From DQG towards DQG+T1+T2, one inequality at a time: fluorosilylene (HSiF), (4e, 4o)

The model geometry is Cs, with these bond lengths in Å: Si–F 1.64; Si–H 1.55. Angle: H–Si–F 97°. H is the Coulomb Hamiltonian of 4 electrons in the 4 natural orbitals of a ¹A′ CASSCF/def2-TZVP solution, with 10 inner orbitals (8 a′, 2 a″) kept full. This finite model is defined by its integrals in double precision, and its lower bounds say nothing about the continuum.

Orbitals (Cs labels; main atomic weights):
1 (a′): σ(Si–H); H 1s 55%, Si 3p 23%
2 (a′): on Si; Si 3s 58%, Si 3p 38%
3 (a″): Si 3pπ
4 (a′): σ*(Si–H); Si 3p 41%, H 1s 41%

The determinant Φ with occupations |2200⟩ lies at −389.0065 hartree. E is H's lowest singlet eigenvalue, in millihartree (mEh) from there, and −E will be called the correlation energy. Starting from the DQG lower bound, how much does each short violated inequality of type T1 or T2 buy?

Energy bounds are rounded outwards (lower ones down, upper ones up). The gaps and percentages that follow come from the printed numbers, and are rounded up where marked ≤.

⟨H⟩ is linear in the one- and two-electron density matrices (the moments), so its minimum under conditions that every state obeys is a lower bound, here certified in interval arithmetic. The minimizing moments are called the optimum. With annihilators a, occupations n = a†a and their total N, ⟨B†B⟩ ≥ 0 for any linear combination B of monomials aa (D), a†a† (Q) or a†a (G). For aaa (T1) or a†aa (T2), the three-electron terms cancel in ⟨B†B + BB†⟩ ≥ 0. The moments are spin-invariant, and obey the sum rules ⟨X(N − 4)⟩ = ⟨XS_z⟩ = 0 for X = 1 or a†a.

Full CI (12 ¹A′ functions) gives a state Ψ with the leading weights |2200⟩ 0.943, |2020⟩ 0.046, |0202⟩ 0.0082, |1102⟩ 0.0016, |2002⟩ 0.00059, |0022⟩ 0.00044 and occupations 1.981, 1.904, 0.093, 0.022. Ψ proves E ≤ −38.3148 and is numerically exact, so a lower bound's gap to that is its own slack. DQG gives E ≥ −38.653, a gap of 0.88% of the correlation energy, and DQG+T1+T2 gives E ≥ −38.3149 (≤ 0.00027%, in 0.2 s). Each step below finds a few monomials that expose a violation in the last optimum, imposes the condition on all their combinations (a small block of its matrix), and minimizes again. Progress is given as a share of the way from DQG to DQG+T1+T2. Moments are uncertified, and those of the DQG optimum include the occupations 1.980, 1.903, 0.095, 0.022.

Step 1. The optimum violates T1 on orbitals 2 [on Si], 3 [Si 3pπ] and 4 [σ*(Si–H)]. Take B₁ = a₄↓a₄↑a₃↑ and B₂ = a₃↑a₂↓a₂↑ (braces are anticommutators).
rounded mean of | Ψ | DQG
{B₁†, B₁} = n₃↑n₄↑n₄↓ + (1−n₃↑)(1−n₄↑)(1−n₄↓) = 1 − n₃↑ − n₄↑ − n₄↓ + n₃↑n₄↑ + n₃↑n₄↓ + n₄↑n₄↓ | 0.9434 | 0.9463
{B₂†, B₂} = n₂↑n₂↓n₃↑ + (1−n₂↑)(1−n₂↓)(1−n₃↑) | 0.0006 | 0.0004
{B₁†, B₂} = [n₃↑ + (1−n₃↑)]a†₄↑a†₄↓a₂↓a₂↑ = a†₄↑a†₄↓a₂↓a₂↑ | −0.0236 | −0.0289
In the last column the cross term's size exceeds the Cauchy–Schwarz limit √(0.9463×0.0004) = 0.0195. For B = B₁ + 23B₂, ⟨B†B + BB†⟩ = 0.9463 + 529×0.0004 − 46×0.0289 = −0.1715, against 0.1752 in Ψ. Then E ≥ −38.597, up by 0.056, and 17% of the way.

Step 2. The optimum violates T2 on orbitals 1 [σ(Si–H)], 2 [on Si] and 3 [Si 3pπ]. Take B₁ = a†₁↓a₃↓a₂↑ and B₂ = a†₁↓a₃↓a₁↑.
rounded mean of | Ψ | after step 1
{B₁†, B₁} = (1−n₁↓)n₂↑n₃↓ + n₁↓(1−n₂↑)(1−n₃↓) = n₁↓ − n₁↓n₂↑ − n₁↓n₃↓ + n₂↑n₃↓ | 0.0006 | 0.0009
{B₂†, B₂} = n₁↑(1−n₁↓)n₃↓ + (1−n₁↑)n₁↓(1−n₃↓) | 0.0010 | 0.0006
{B₁†, B₂} = [(1−n₁↓)n₃↓ − n₁↓(1−n₃↓)]a†₂↑a₁↑ = −(n₁↓ − n₃↓)a†₂↑a₁↑ | 0.0007 | 0.0012
In the last column the cross term's size exceeds the Cauchy–Schwarz limit √(0.0009×0.0006) = 0.0007. For B = B₁ − B₂, ⟨B†B + BB†⟩ = 0.0009 + 0.0006 − 2×0.0012 = −0.0009, against 0.0002 in Ψ. Then E ≥ −38.587, up by 0.010, and 20% of the way.

Step 3. The optimum violates T1 on orbitals 2 [on Si], 3 [Si 3pπ] and 4 [σ*(Si–H)]. Take B₁ = a₃↑a₂↓a₂↑ and B₂ = a₄↑a₃↑a₂↓.
rounded mean of | Ψ | after step 2
{B₁†, B₁} = n₂↑n₂↓n₃↑ + (1−n₂↑)(1−n₂↓)(1−n₃↑) = 1 − n₂↑ − n₂↓ − n₃↑ + n₂↑n₂↓ + n₂↑n₃↑ + n₂↓n₃↑ | 0.00060 | 0.00081
{B₂†, B₂} = n₂↓n₃↑n₄↑ + (1−n₂↓)(1−n₃↑)(1−n₄↑) | 0.00003 | 0.00005
{B₁†, B₂} = [n₂↓n₃↑ − (1−n₂↓)(1−n₃↑)]a†₂↑a₄↑ = −(1 − n₂↓ − n₃↑)a†₂↑a₄↑ | 0.00003 | −0.00067
In the last column the cross term's size exceeds the Cauchy–Schwarz limit √(0.00081×0.00005) = 0.00020. For B = B₁ + B₂, ⟨B†B + BB†⟩ = 0.00081 + 0.00005 − 2×0.00067 = −0.00048, against 0.00069 in Ψ. Then E ≥ −38.560, up by 0.027, and 28% of the way.

Step 4. The optimum violates T2 on orbitals 2 [on Si], 3 [Si 3pπ] and 4 [σ*(Si–H)]. Take B₁ = a†₄↓a₃↓a₂↑ and B₂ = a†₄↓a₄↑a₃↓.
rounded mean of | Ψ | after step 3
{B₁†, B₁} = n₂↑n₃↓(1−n₄↓) + (1−n₂↑)(1−n₃↓)n₄↓ = n₄↓ + n₂↑n₃↓ − n₂↑n₄↓ − n₃↓n₄↓ | 0.00162 | 0.00175
{B₂†, B₂} = n₃↓n₄↑(1−n₄↓) + (1−n₃↓)(1−n₄↑)n₄↓ | 0.00004 | 0.00001
{B₁†, B₂} = −[n₃↓(1−n₄↓) − (1−n₃↓)n₄↓]a†₂↑a₄↑ = −(n₃↓ − n₄↓)a†₂↑a₄↑ | −0.00001 | 0.00070
In the last column the cross term's size exceeds the Cauchy–Schwarz limit √(0.00175×0.00001) = 0.00013. For B = B₁ − 2B₂, ⟨B†B + BB†⟩ = 0.00175 + 4×0.00001 − 4×0.00070 = −0.00101, against 0.00182 in Ψ. Then E ≥ −38.549, up by 0.011, and 31% of the way.

Step 5. The optimum violates T1 on orbitals 2 [on Si], 3 [Si 3pπ] and 4 [σ*(Si–H)]. Take B₁ = a₄↓a₄↑a₃↑, B₂ = a₃↑a₂↓a₂↑ and B₃ = a₄↓a₃↑a₂↑.
rounded mean of | Ψ | after step 4
{B₁†, B₁} = n₃↑n₄↑n₄↓ + (1−n₃↑)(1−n₄↑)(1−n₄↓) = 1 − n₃↑ − n₄↑ − n₄↓ + n₃↑n₄↑ + n₃↑n₄↓ + n₄↑n₄↓ | 0.94340 | 0.94500
{B₂†, B₂} = n₂↑n₂↓n₃↑ + (1−n₂↑)(1−n₂↓)(1−n₃↑) | 0.00060 | 0.00078
{B₃†, B₃} = n₂↑n₃↑n₄↓ + (1−n₂↑)(1−n₃↑)(1−n₄↓) | 0.00003 | 0.00003
{B₁†, B₂} = [n₃↑ + (1−n₃↑)]a†₄↑a†₄↓a₂↓a₂↑ = a†₄↑a†₄↓a₂↓a₂↑ | −0.02357 | −0.02720
{B₁†, B₃} = −[n₃↑n₄↓ − (1−n₃↑)(1−n₄↓)]a†₄↑a₂↑ = (1 − n₃↑ − n₄↓)a†₄↑a₂↑ | 0.00026 | 0.00256
{B₂†, B₃} = −[n₂↑n₃↑ − (1−n₂↑)(1−n₃↑)]a†₂↓a₄↓ = (1 − n₂↑ − n₃↑)a†₂↓a₄↓ | −0.00003 | 0.00032
For B = B₁ + 21B₂ − 20B₃, the last column gives ⟨B†B + BB†⟩ = 0.94500 + 441×0.00078 + 400×0.00003 − 42×0.02720 − 40×0.00256 − 840×0.00032 = −0.21262, against 0.24486 in Ψ. Then E ≥ −38.476, up by 0.073, and 52% of the way.

Step 6. The optimum violates T1 on orbitals 1 [σ(Si–H)], 2 [on Si], 3 [Si 3pπ] and 4 [σ*(Si–H)]. Take B₁ = a₃↑a₂↑a₁↓, B₂ = a₃↑a₂↓a₂↑ and B₃ = a₄↑a₃↑a₂↓.
rounded mean of | Ψ | after step 5
{B₁†, B₁} = n₁↓n₂↑n₃↑ + (1−n₁↓)(1−n₂↑)(1−n₃↑) = 1 − n₁↓ − n₂↑ − n₃↑ + n₁↓n₂↑ + n₁↓n₃↑ + n₂↑n₃↑ | 0.00102 | 0.00100
{B₂†, B₂} = n₂↑n₂↓n₃↑ + (1−n₂↑)(1−n₂↓)(1−n₃↑) | 0.00060 | 0.00073
{B₃†, B₃} = n₂↓n₃↑n₄↑ + (1−n₂↓)(1−n₃↑)(1−n₄↑) | 0.00003 | 0.00003
{B₁†, B₂} = −[n₂↑n₃↑ − (1−n₂↑)(1−n₃↑)]a†₁↓a₂↓ = (1 − n₂↑ − n₃↑)a†₁↓a₂↓ | −0.00074 | −0.00092
{B₁†, B₃} = −[n₃↑ + (1−n₃↑)]a†₁↓a†₂↑a₄↑a₂↓ = −a†₁↓a†₂↑a₄↑a₂↓ | −0.00009 | −0.00023
{B₂†, B₃} = [n₂↓n₃↑ − (1−n₂↓)(1−n₃↑)]a†₂↑a₄↑ = −(1 − n₂↓ − n₃↑)a†₂↑a₄↑ | 0.00003 | −0.00016
For B = B₁ + B₂ + B₃, the last column gives ⟨B†B + BB†⟩ = 0.00100 + 0.00073 + 0.00003 − 2×0.00092 − 2×0.00023 − 2×0.00016 = −0.00086, against 0.00005 in Ψ. Then E ≥ −38.426, up by 0.050, and 67% of the way.

Step 7. The optimum violates T1 on orbitals 1 [σ(Si–H)], 2 [on Si] and 4 [σ*(Si–H)]. Take B₁ = a₄↑a₂↑a₁↓ and B₂ = a₄↑a₁↓a₁↑.
rounded mean of | Ψ | after step 6
{B₁†, B₁} = n₁↓n₂↑n₄↑ + (1−n₁↓)(1−n₂↑)(1−n₄↑) = 1 − n₁↓ − n₂↑ − n₄↑ + n₁↓n₂↑ + n₁↓n₄↑ + n₂↑n₄↑ | 0.00102 | 0.00088
{B₂†, B₂} = n₁↑n₁↓n₄↑ + (1−n₁↑)(1−n₁↓)(1−n₄↑) | 0.00063 | 0.00054
{B₁†, B₂} = −[n₁↓n₄↑ − (1−n₁↓)(1−n₄↑)]a†₂↑a₁↑ = (1 − n₁↓ − n₄↑)a†₂↑a₁↑ | 0.00073 | 0.00087
In the last column the cross term's size exceeds the Cauchy–Schwarz limit √(0.00088×0.00054) = 0.00069. For B = B₁ − B₂, ⟨B†B + BB†⟩ = 0.00088 + 0.00054 − 2×0.00087 = −0.00032, against 0.00019 in Ψ. Then E ≥ −38.421, up by 0.005, and 69% of the way.

Step 8. The optimum violates T2 on orbitals 1 [σ(Si–H)], 2 [on Si] and 4 [σ*(Si–H)]. Take B₁ = a†₁↑a₄↑a₂↑ and B₂ = a†₄↓a₄↑a₁↓.
rounded mean of | Ψ | after step 7
{B₁†, B₁} = (1−n₁↑)n₂↑n₄↑ + n₁↑(1−n₂↑)(1−n₄↑) = n₁↑ − n₁↑n₂↑ − n₁↑n₄↑ + n₂↑n₄↑ | 0.05492 | 0.05564
{B₂†, B₂} = n₁↓n₄↑(1−n₄↓) + (1−n₁↓)(1−n₄↑)n₄↓ | 0.00004 | 0.00001
{B₁†, B₂} = [n₄↑ + (1−n₄↑)]a†₂↑a†₄↓a₁↓a₁↑ = a†₂↑a†₄↓a₁↓a₁↑ | 0.00123 | 0.00203
In the last column the cross term's size exceeds the Cauchy–Schwarz limit √(0.05564×0.00001) = 0.00075. For B = B₁ − 18B₂, ⟨B†B + BB†⟩ = 0.05564 + 324×0.00001 − 36×0.00203 = −0.01420, against 0.02360 in Ψ. Then E ≥ −38.412, up by 0.009, and 71% of the way.

Some later steps, taken in the same way:
step | type | the block's lowest eigenvalue | E ≥ | of the way | gap over −E
10 | T1 | −0.000082 | −38.395 | 76% | 0.21%
15 | T1 | −0.000022 | −38.354 | 88% | 0.10%
20 | T1 | −0.000010 | −38.347 | 91% | 0.084%
30 | T1 | −0.000005 | −38.337 | 93% | 0.058%
32 | T1 | −0.000004 | −38.337 | 93% | 0.058%

At step 10, withdrawing the block of step 1, 2, 3, 4, 5, 6, 7 or 8 would cost under 0.001, under 0.001, under 0.001, under 0.001, 0.008, 0.040, under 0.001 or 0.004 mEh. After step 32 the search finds nothing more to add. After step 32, the whole matrices still have an eigenvalue of −0.00005 in T1 and −0.00006 in T2.